Lower bounds from smaller clusters, for charges (−1, −1, −1, −1, +3) of masses (10, 10, 1.5, 1.5, 1) in a plane

Five point charges move in a continuous plane, with H = Σ pᵢ²/2mᵢ + Σᵢ<ⱼ qᵢqⱼ/rᵢⱼ and ħ = 1. Particles 1 to 5 have charges −1, −1, −1, −1, +3 and masses 10, 10, 1.5, 1.5, 1. E is the bottom of the spectrum, at zero total momentum, with identical particles symmetric in space. Labels such as 15 name groups of particles. Bound E by splitting H.

Bounds are rounded outwards (lower ones down, upper ones up). Gaps, and percentages of them, come from the printed numbers.

If H is split into pieces, E is at least the sum of their ground energies. An attraction −g/r with kinetic energy νk²/2, where the momentum k is conjugate to the separation, has the ground energy −2g²/ν. An isolated pair has ν = 1/mᵢ + 1/mⱼ:
attracting pairs | g | ν | energy alone
15, 25 | 3 | 1.1 | −16.36
35, 45 | 3 | 5/3 | −10.8

Drop the repulsions (12, 13, 14, 23, 24, 34) and divide each particle's kinetic energy equally among its attractions. Rounded down, the pairs get ν₁₅ = ν₂₅ = 0.35; ν₃₅ = ν₄₅ = 11/12, so E ≥ −2[2 × 9/0.35 + 2 × 9/(11/12)] ≥ −142.13. Better, particle 5 gives 0.5 to 15 and 0.5 to 25. Then ν₁₅ = ν₂₅ = 0.6; ν₃₅ = ν₄₅ = 2/3, and E ≥ −2[2 × 9/0.6 + 2 × 9/(2/3)] = −114.00.

At zero total momentum p₁ can be eliminated, and any combination Σcₙpₙ with cⱼ − cᵢ = 1 (and c₁ = 0) is conjugate to the separation of i and j. A semidefinite program picks
k₁₅ = 0.377p₂ + 0.406p₃ + 0.406p₄ + p₅, ν₁₅ = 0.702
k₂₅ = −0.377p₂ + 0.029p₃ + 0.029p₄ + 0.623p₅, ν₂₅ = 0.702
k₃₅ = −0.764p₃ + 0.01p₄ + 0.236p₅, ν₃₅ = 1.112
k₄₅ = 0.01p₃ − 0.764p₄ + 0.236p₅, ν₄₅ = 1.112
To three decimals, Σνk² is 0.2p₂² + 0.765p₃² + 0.765p₄² + 1.098p₅² + 0.2p₂·p₃ + 0.2p₂·p₄ + 0.2p₂·p₅ + 0.199p₃·p₄ + 0.2p₃·p₅ + 0.2p₄·p₅, and twice the kinetic energy is 0.2p₂² + 0.767p₃² + 0.767p₄² + 1.1p₅² + 0.2p₂·p₃ + 0.2p₂·p₄ + 0.2p₂·p₅ + 0.2p₃·p₄ + 0.2p₃·p₅ + 0.2p₄·p₅. Unrounded, the latter minus the former is positive semidefinite. So E ≥ −2[2 × 9/0.702 + 2 × 9/1.112] ≥ −83.66.

A triple can also keep part of a repulsion. Each takes a positive part of the kinetic form, which fixes its three ν (rounded here, with their shares of the isolated values; the rest of each is spent in triples that lack that pair). Its energy is at least inf (hφ)/φ for its Hamiltonian h and any φ > 0 (Barta). Here log φ is a polynomial of 255 terms in compactified distances, and Bernstein expansions verify the infimum. With optimized shares:
125: potential −1.77/r₁₅ − 1.77/r₂₅ + 1/r₁₂, with ν₁₅ = 0.6135 (56%), ν₂₅ = 0.6135 (56%), ν₁₂ = 0.0744 (37%). Its pair 15 alone would have −10.21, and the triple is above −17.010.
135 (and likewise 145, 235, 245): potential −0.615/r₁₅ − 1.11/r₃₅ + 1/r₁₃, with ν₁₅ = 0.1750 (16%), ν₃₅ = 0.4939 (30%), ν₁₃ = 0.1591 (21%). Its pair 35 alone would have −4.989, and the triple is above −5.088.
345: potential −0.78/r₃₅ − 0.78/r₄₅ + 1/r₃₄, with ν₃₅ = 0.3521 (21%), ν₄₅ = 0.3521 (21%), ν₃₄ = 0.1792 (13%). Its pair 35 alone would have −3.456, and the triple is above −3.507.
So E ≥ −17.010 − 4 × 5.088 − 3.507 ≥ −40.87.

From above, 300 correlated Gaussians give E ≤ −35.45, in ball arithmetic. Relative to that energy:
pieces | E ≥ | gap | seconds
pairs, equal shares | −142.13 | 301% | –
pairs, tuned shares | −114.00 | 222% | –
pairs, mixed momenta | −83.66 | 136% | 0.03
triples | −40.87 | 15% | 140
Thus −40.87 ≤ E ≤ −35.45, from the row for triples. Triples close 89% of the gap that pairs leave.

The rest is uncertified. The triples' own trial energies add up to −40.25, so up to about 11% of their gap comes from bounding them, and the rest from the splitting. With the repulsions dropped, the best triples would give about −80.1. In the Gaussian state the repulsion is 8.41 (12), 14.0 (13, 14, 23, 24) and 1.97 (34), or 51% of the pairs' gap of 48.21. Each triple's mean in that state exceeds its bound. The last column is the loss, relative to |E|, of the best splitting without that triple and its copies.
triple | mean | excess, over all copies | loss without it
125 | −16.131 | 0.879 | 31%
135 (×4) | −4.170 | 3.672 | 58%
345 | −2.647 | 0.860 | 6.0%

The relaxations' optimal ⟨1/r⟩, beside the Gaussian state's:
pairs | coupling | pairs' optimum | triples' optimum | Gaussians
12 | +1 | dropped | 7.0 | 8.41
13, 14, 23, 24 | +1 | dropped | 3.0 | 3.50
15, 25 | −3 | 17.1 | 11 | 11.7
34 | +1 | dropped | 1.5 | 1.97
35, 45 | −3 | 10.8 | 5.4 | 4.21